Sturmian bounds for H₈⁷⁺ as a square prism

Nuclei 1–4 (charge 1) are at height z = 2.4, 2.8 from the z axis, at azimuths 0°, 90°, 180° and 270°; nuclei 5–8 (charge 1) are at height z = −2.4, 2.8 from the z axis, at azimuths 0°, 90°, 180° and 270°. They are held fixed. An electron in ℝ³, at distances r₁, …, r₈ from them, has H = −½Δ − 1/r₁ − … − 1/r₈ in atomic units. We enclose its ground energy E.

Bounds are rounded outwards (lower ones down, upper ones up). Gaps come from the printed bounds.

The point group D₄h makes all 8 sites equivalent. The table gives the distances Rᵢⱼ, the potential of the other charges Zⱼ, and ⟨H⟩ (rounded up) in each nucleus's own 1s orbital. Distances, overlaps and matrices are shown rounded, but used unrounded.
site | to 1 | to 2 | to 3 | to 4 | to 5 | to 6 | to 7 | to 8 | Σ Zⱼ/Rᵢⱼ | 1s energy
1 | 0 | 3.96 | 5.6 | 3.96 | 4.8 | 6.22 | 7.38 | 6.22 | 1.35 | −1.84
Site 1 gives E ≤ −1.84, and merging all 8 units of charge gives E ≥ −32.

In the inner product of −½Δ + k²/2, k/rᵢ = Σₙ Pᵢₙ/n, where Pᵢₙ projects on the n² Sturmians of shell n about site i (hydrogen orbitals, all with exponent k). So H ≥ −k²/2 exactly when K = Σ ZᵢPᵢₙ/n is at most k (Birman–Schwinger). Past shell N, replacing 1/n by 1/(N+1) raises K and gives a lower bound on E, while replacing it by 0 gives an upper bound. As Σₙ Pᵢₙ = 1, either leaves a finite matrix.

For N = 1, K ≤ 4 + ½Σ ZᵢPᵢ₁, and that sum's nonzero eigenvalues are those of Mᵢⱼ = S(Rᵢⱼ)Zⱼ, with the overlap S(R) = (1+kR)e^(−kR). For a positive v, the top one lies between the least and greatest (Mv)ᵢ/vᵢ (Collatz–Wielandt). At k = 4.6, S(3.96) = 2.4×10⁻⁷ and the rest are under 0.0005. Each row sums to 1 + 2×2.4×10⁻⁷ + …, which unrounded is at most 1.001. So K ≤ 4 + 1.001/2 ≤ 4.6, and E ≥ −10.58.
For the upper bound, K ≥ Σ ZᵢPᵢ₁. At k = 1.15, S(3.96) = 0.058, S(4.8) = 0.026, S(5.6) = 0.012, S(6.22) = 0.0064 and S(7.38) = 0.0020. Each row sums to 1 + 2×0.058 + 0.026 + 0.012 + 2×0.0064 + 0.0020, which unrounded is at least 1.169. So K reaches 1.169 ≥ 1.15, and E ≤ −0.66125.

More shells, with k tuned, give these bounds in interval arithmetic. Only functions invariant under D₄h are needed, as the ground state is positive.
N | functions | tail 8/(N+1) | lower | upper | gap/(−E) | time
1 | 1 | 4 | −10.2 | −0.6 | 468% | 10 ms
2 | 4 | 8/3 | −5.56 | −0.86 | 229% | 10 ms
3 | 10 | 2 | −3.79 | −1.17 | 128% | 10 ms
4 | 20 | 8/5 | −2.89 | −1.48 | 69% | 10 ms
6 | 56 | 8/7 | −2.20 | −1.91 | 14% | 20 ms
8 | 120 | 8/9 | −2.084 | −2.015 | 3.4% | 30 ms
12 | 364 | 8/13 | −2.059 | −2.041 | 0.88% | 0.1 s
16 | 816 | 8/17 | −2.0548 | −2.0480 | 0.33% | 0.9 s
20 | 1540 | 8/21 | −2.0535 | −2.0498 | 0.18% | 4.4 s
From N = 12 to 20 the gap falls like N^−3.1. The upper bound passes site 1's −1.84 by N = 6. An uncertified Ritz calculation in 380 Gaussians gives −2.0520.

A cut only misprices the weight beyond it. Here, uncertified, are the N = 20 trial state's weights ⟨Pᵢₙ⟩ in percent, the Gaussians' ⟨1/rᵢ⟩ = −∂E/∂Zᵢ, and the same derivative of the N = 2 lower bound.
site | n=1 | 2 | 3 | 4 | 5 | 6 | 7 | n>7 | ⟨1/rᵢ⟩ | at N=2
1 | 4.8 | 6.1 | 10.0 | 16.6 | 20.8 | 18.0 | 10.6 | 13.1 | 0.288 | 1.39
So ⟨−½Δ⟩ ≈ −2.052 + 8×0.288 ≈ 0.25.

Multiplying every length by t, at N = 16, with the nuclear repulsion U ≥ 5.395/t:
t | E | gap/(−E) | E + U at least
0.25 | [−6.7033, −6.7017] | 0.024% | 14.8
0.5 | [−3.7708, −3.7686] | 0.058% | 7.01
0.75 | [−2.6466, −2.6429] | 0.14% | 4.54
1 | [−2.0548, −2.0480] | 0.33% | 3.34
1.25 | [−1.697, −1.683] | 0.83% | 2.61
1.5 | [−1.468, −1.441] | 1.9% | 2.12
2 | [−1.223, −1.146] | 6.7% | 1.47